Kerr modes with hopping on a graph of five sites and six bonds

The a are boson annihilation operators, with no limit on the numbers n = a†a. Enclose the lowest eigenvalue E₀ of
  (a) H = 6a₁†a₁ + 6a₂†a₂ − 4a₃†a₃ + 6a₄†a₄ − 4a₅†a₅ + a₁†²a₁² + 2a₂†²a₂² + 2a₃†²a₃² + a₄†²a₄² + a₅†²a₅² − (3a₁ + 2a₂ + 4a₃ + 3a₄ + 2a₅ + 4a₂†a₁ + 2a₃†a₁ + 2a₃†a₂ + 4a₄†a₂ + 2a₄†a₃ + 6a₅†a₃ + h.c.)
  (b) H = −8a₁†a₁ − 8a₃†a₃ − 8a₄†a₄ + 6a₅†a₅ + a₁†²a₁² + a₂†²a₂² + a₃†²a₃² + a₄†²a₄² + a₅†²a₅² − (6a₁ + 2a₂ + 2a₃ + 6a₄ + 6a₅ + a₂†a₁ + 6a₃†a₁ + a₃†a₂ + a₄†a₂ + 6a₄†a₃ + 3a₅†a₃ + h.c.)
  (c) H = −8a₁†a₁ + a₂†a₂ + a₃†a₃ − 8a₄†a₄ − 4a₅†a₅ + a₁†²a₁² + a₂†²a₂² + a₃†²a₃² + a₄†²a₄² + 2a₅†²a₅² − (4a₁ + 4a₂ + 6a₃ + 4a₄ + 8a₅ + a₂†a₁ + 2a₃†a₁ + a₃†a₂ + a₄†a₂ + 2a₄†a₃ + a₅†a₃ + h.c.)

Bounds are rounded outwards (lower ones down, upper ones up). Percentages come from the rounded numbers as printed.

(a) With |A|² = A†A, put each term that changes the n's into a square:
  4|a₁ − a₂|² = 4a₁†a₁ + 4a₂†a₂ − (4a₂†a₁ + h.c.)
  (1/3)|3a₁ − 2a₃|² = 3a₁†a₁ + (4/3)a₃†a₃ − (2a₃†a₁ + h.c.)
  (1/3)|3a₂ − 2a₃|² = 3a₂†a₂ + (4/3)a₃†a₃ − (2a₃†a₂ + h.c.)
  4|a₂ − a₄|² = 4a₂†a₂ + 4a₄†a₄ − (4a₄†a₂ + h.c.)
  (1/3)|2a₃ − 3a₄|² = (4/3)a₃†a₃ + 3a₄†a₄ − (2a₄†a₃ + h.c.)
  6|a₃ − a₅|² = 6a₃†a₃ + 6a₅†a₅ − (6a₅†a₃ + h.c.)
  (1/2)|−3 + 2a₁|² = 9/2 + 2a₁†a₁ − (3a₁ + h.c.)
  (1/3)|−3 + 2a₂|² = 3 + (4/3)a₂†a₂ − (2a₂ + h.c.)
  2|−2 + a₃|² = 8 + 2a₃†a₃ − (4a₃ + h.c.)
  (1/2)|−3 + 2a₄|² = 9/2 + 2a₄†a₄ − (3a₄ + h.c.)
  (1/5)|−5 + 2a₅|² = 5 + (4/5)a₅†a₅ − (2a₅ + h.c.)
Since a†²a² = n(n − 1), what is left is −25 and a function of each whole number n:
  n₁(n₁ − 1) − 3n₁ ≥ −4, at n₁ = 2
  2n₂(n₂ − 1) − (19/3)n₂ ≥ −26/3, at n₂ = 2
  2n₃(n₃ − 1) − 16n₃ ≥ −40, at n₃ = 4
  n₄(n₄ − 1) − 3n₄ ≥ −4, at n₄ = 2
  n₅(n₅ − 1) − (54/5)n₅ ≥ −174/5, at n₅ = 6
The squares are nonnegative, so adding all this gives E₀ ≥ −1747/15 ≥ −116.4667.

For an upper bound, take coherent states with α = (1.4, 1.2, 2, 1.4, 2.2), which replace each a and a† by its α. Then ⟨H⟩ = 6·1.96 + 6·1.44 − 4·4 + 6·1.96 − 4·4.84 + 3.8416 + 2·2.0736 + 2·16 + 3.8416 + 23.4256 − 6·1.4 − 4·1.2 − 8·2 − 6·1.4 − 4·2.2 − 8·1.68 − 4·2.8 − 4·2.4 − 8·1.68 − 4·2.8 − 12·4.4 = −94.024.

Hence −116.4667 ≤ E₀ ≤ −94.024, a gap of 24% of the trial energy's depth below the vacuum (at 0).

(b) Take
  (1/6)|2a₁ − 3a₂|² = (2/3)a₁†a₁ + (3/2)a₂†a₂ − (a₂†a₁ + h.c.)
  6|a₁ − a₃|² = 6a₁†a₁ + 6a₃†a₃ − (6a₃†a₁ + h.c.)
  (1/2)|2a₂ − a₃|² = 2a₂†a₂ + (1/2)a₃†a₃ − (a₃†a₂ + h.c.)
  (1/6)|3a₂ − 2a₄|² = (3/2)a₂†a₂ + (2/3)a₄†a₄ − (a₄†a₂ + h.c.)
  6|a₃ − a₄|² = 6a₃†a₃ + 6a₄†a₄ − (6a₄†a₃ + h.c.)
  (3/2)|a₃ − 2a₅|² = (3/2)a₃†a₃ + 6a₅†a₅ − (3a₅†a₃ + h.c.)
  2|−3 + a₁|² = 18 + 2a₁†a₁ − (6a₁ + h.c.)
  |−2 + a₂|² = 4 + a₂†a₂ − (2a₂ + h.c.)
  (2/3)|−3 + a₃|² = 6 + (2/3)a₃†a₃ − (2a₃ + h.c.)
  2|−3 + a₄|² = 18 + 2a₄†a₄ − (6a₄ + h.c.)
  |−3 + 2a₅|² = 9 + 4a₅†a₅ − (6a₅ + h.c.)
What is left is −55 and
  n₁(n₁ − 1) − (50/3)n₁ ≥ −78, at n₁ = 9
  n₂(n₂ − 1) − 6n₂ ≥ −12, at n₂ = 3
  n₃(n₃ − 1) − (68/3)n₃ ≥ −140, at n₃ = 12
  n₄(n₄ − 1) − (50/3)n₄ ≥ −78, at n₄ = 9
  n₅(n₅ − 1) − 4n₅ ≥ −6, at n₅ = 2
So E₀ ≥ −369.

For an upper bound, take coherent states with α = (3, 2, 3.5, 3, 1.5). Then ⟨H⟩ = −8·9 − 8·12.25 − 8·9 + 6·2.25 + 81 + 16 + 150.0625 + 81 + 5.0625 − 12·3 − 4·2 − 4·3.5 − 12·3 − 12·1.5 − 2·6 − 12·10.5 − 2·7 − 2·6 − 12·10.5 − 6·5.25 = −328.875.

Hence −369 ≤ E₀ ≤ −328.875, a gap of 12% of the trial energy's depth below the vacuum (at 0).

(c) Take
  (1/6)|2a₁ − 3a₂|² = (2/3)a₁†a₁ + (3/2)a₂†a₂ − (a₂†a₁ + h.c.)
  2|a₁ − a₃|² = 2a₁†a₁ + 2a₃†a₃ − (2a₃†a₁ + h.c.)
  (1/6)|3a₂ − 2a₃|² = (3/2)a₂†a₂ + (2/3)a₃†a₃ − (a₃†a₂ + h.c.)
  (1/6)|3a₂ − 2a₄|² = (3/2)a₂†a₂ + (2/3)a₄†a₄ − (a₄†a₂ + h.c.)
  (1/6)|4a₃ − 3a₄|² = (8/3)a₃†a₃ + (3/2)a₄†a₄ − (2a₄†a₃ + h.c.)
  (1/6)|2a₃ − 3a₅|² = (2/3)a₃†a₃ + (3/2)a₅†a₅ − (a₅†a₃ + h.c.)
  (4/3)|−3 + a₁|² = 12 + (4/3)a₁†a₁ − (4a₁ + h.c.)
  2|−2 + a₂|² = 8 + 2a₂†a₂ − (4a₂ + h.c.)
  3|−2 + a₃|² = 12 + 3a₃†a₃ − (6a₃ + h.c.)
  (2/5)|−5 + 2a₄|² = 10 + (8/5)a₄†a₄ − (4a₄ + h.c.)
  4|−2 + a₅|² = 16 + 4a₅†a₅ − (8a₅ + h.c.)
What is left is −58 and
  n₁(n₁ − 1) − 12n₁ ≥ −42, at n₁ = 6
  n₂(n₂ − 1) − (11/2)n₂ ≥ −21/2, at n₂ = 3
  n₃(n₃ − 1) − 8n₃ ≥ −20, at n₃ = 4
  n₄(n₄ − 1) − (353/30)n₄ ≥ −203/5, at n₄ = 6
  2n₅(n₅ − 1) − (19/2)n₅ ≥ −33/2, at n₅ = 3
So E₀ ≥ −938/5 = −187.6.

For an upper bound, take coherent states with α = (2.5, 1.5, 2, 2.5, 1.5). Then ⟨H⟩ = −8·6.25 + 2.25 + 4 − 8·6.25 − 4·2.25 + 39.0625 + 5.0625 + 16 + 39.0625 + 2·5.0625 − 8·2.5 − 8·1.5 − 12·2 − 8·2.5 − 16·1.5 − 2·3.75 − 4·5 − 2·3 − 2·3.75 − 4·5 − 2·3 = −160.4375.

Hence −187.6 ≤ E₀ ≤ −160.4375, a gap of 17% of the trial energy's depth below the vacuum (at 0).